Partition function of an Ising spin glass on a random cubic graph

Spins σ = ±1 on sites a to l have H = −ΣJσσ′ over 18 bonds.
J = 1: ad, aj, bd, ci, ck, cl, df, ek, hl
J = −1: ag, be, bh, ej, fg, fk, gi, hi, jl
Bound ln Z at kT = 2.

Bounds are rounded outwards (lower ones down, upper ones up), and the gaps between them come from the printed numbers.

As a trial state, keep only the tree ad, bd, be, bh, cl, df, ej, ek, fg, gi, jl. Correlations multiply along it, with t = tanh(1/2) = 0.4621, so the other bonds' J⟨σσ⟩ are: ag via df, t³; aj via dbe, t⁴; ci via ljebdfg, −t⁸; ck via lje, t⁴; fk via dbe, t⁴; hi via bdfg, t⁵; hl via bej, t⁴. Gibbs–Bogoliubov adds (t³ + 4t⁴ + t⁵ − t⁸)/T to 12 ln 2 + 11 ln cosh(1/2), so ln Z ≥ 9.789. Retuning the tree's correlations gives 9.958, with be moving most, to −0.79.

If a random tree contains each bond with probability ρ, then H is the mean of tree models with couplings J/ρ, and convexity bounds ln Z from above. With the two trees
ag, aj, bd, ci, ck, cl, df, ek, fk, hl, jl
ad, ag, be, bh, ci, ej, ek, fg, gi, hi, jl
equally likely, ln Z ≤ 12 ln 2 + 7 ln cosh(1) + 4 ln cosh(1/2) ≤ 11.835. Over all 9,291 spanning trees, ρ is the effective resistance: about 0.59 on ad, hl; about 0.60 on ci, fg, cl, df, ag, hi; about 0.61 on be, ej; 35/57 on ek; about 0.62 on bd, jl, ck, fk; about 0.63 on aj, bh; 104/163 on gi. The unrounded values give 11.651.

Any n sites can hold Σρ ≤ n − 1, and within that limit the best ρ evens out |J|/ρ. The densest part is the whole graph, with Σ|J| = 18 for eleven tree bonds. So ln Z ≤ 12 ln 2 + 11 ln cosh(9/11) ≤ 11.650, whatever the signs.

Splitting Z by the relative signs of some spins merges them into one, which feels the sum of their fields. Each line bounds one branch's ln Z with its own best ρ, after any constant ΣJσσ′/T among the merged spins.
c = h: field −b + k + 2l; 11 ln 2 + ln cosh(1) + 8 ln cosh(13/16) + ln cosh(1/2) ≤ 10.5713
c = −h: field b + 2i + k; 11 ln 2 + ln cosh(1) + 8 ln cosh(13/16) + ln cosh(1/2) ≤ 10.5713
c = h = e: field −2b − j + 2k + 2l; 10 ln 2 + 4 ln cosh(1) + 4 ln cosh(7/8) + ln cosh(1/2) ≤ 10.1551
c = h = −e: field j + 2l; 10 ln 2 + 2 ln cosh(1) + 3 ln cosh(2/3) + 4 ln cosh(1/2) ≤ 8.9020
c = −h = e: field 2i − j + 2k; 10 ln 2 + 2 ln cosh(1) + 5 ln cosh(4/5) + 2 ln cosh(1/2) ≤ 9.4931
c = −h = −e: field 2b + 2i + j; 10 ln 2 + 2 ln cosh(1) + 5 ln cosh(4/5) + 2 ln cosh(1/2) ≤ 9.4931
c = h = e = l: field −2b − 2j + 2k; 1 + 9 ln 2 + 3 ln cosh(1) + 4 ln cosh(7/8) + ln cosh(1/2) ≤ 10.0281
c = h = e = −l: field −2b + 2k; −1 + 9 ln 2 + 2 ln cosh(1) + 4 ln cosh(3/4) + 2 ln cosh(1/2) ≤ 7.3792
c = h = −e = l: field 0; 1 + 9 ln 2 + 3 ln cosh(2/3) + 4 ln cosh(1/2) ≤ 8.3413
c = h = −e = −l: field 2j; −1 + 9 ln 2 + ln cosh(1) + 3 ln cosh(2/3) + 4 ln cosh(1/2) ≤ 6.7751
c = −h = e = l: field 2i − 2j + 2k; 9 ln 2 + 3 ln cosh(1) + 4 ln cosh(7/8) + ln cosh(1/2) ≤ 9.0281
c = −h = e = −l: field 2i + 2k; 9 ln 2 + 2 ln cosh(1) + 4 ln cosh(3/4) + 2 ln cosh(1/2) ≤ 8.3792
c = −h = −e = l: field 2b + 2i; 9 ln 2 + 2 ln cosh(1) + 4 ln cosh(3/4) + 2 ln cosh(1/2) ≤ 8.3792
c = −h = −e = −l: field 2b + 2i + 2j; 9 ln 2 + 3 ln cosh(1) + 4 ln cosh(7/8) + ln cosh(1/2) ≤ 9.0281
The table sums Z over these branches and those of further splits, giving each its own retuned tree for the lower bound. The spins are picked greedily for the upper bound, in an untimed search. Gaps are relative to ln Z − 12 ln 2, which by enumeration is 2.275.
spins merged | ln Z ≥ | ln Z ≤ | gap | time
ch | 10.183 | 11.265 | 48% | 0.1 s
che | 10.350 | 10.996 | 28% | 0.2 s
chel | 10.398 | 10.910 | 23% | 0.3 s
chelj | 10.416 | 10.954 | 24% | 0.5 s
cheljd | 10.522 | 10.859 | 15% | 0.7 s
cheljdg | 10.585 | 10.695 | 4.8% | 0.4 s
cheljdgf | 10.593 | 10.594 | 0.044% | 0.2 s

Of two rings of 4 bonds, cihl is frustrated; of five rings of 5 bonds, cigfk is frustrated. Enumeration gives the levels −16 (×2), −14 (×4), −12 (×8), −10 (×44), … and ln Z = 10.593. Bethe's choice ρ = 1 gives 10.480, which the bounds already show to be too low. At other temperatures, without branching, ln Z is bounded as follows.
T | tree ≥ | exact | reweighted ≤
8 | 8.40 | 8.46 | 8.55
4 | 8.66 | 8.88 | 9.22
1 | 16.95 | 17.05 | 19.11
1/2 | 32.72 | 32.73 | 36.71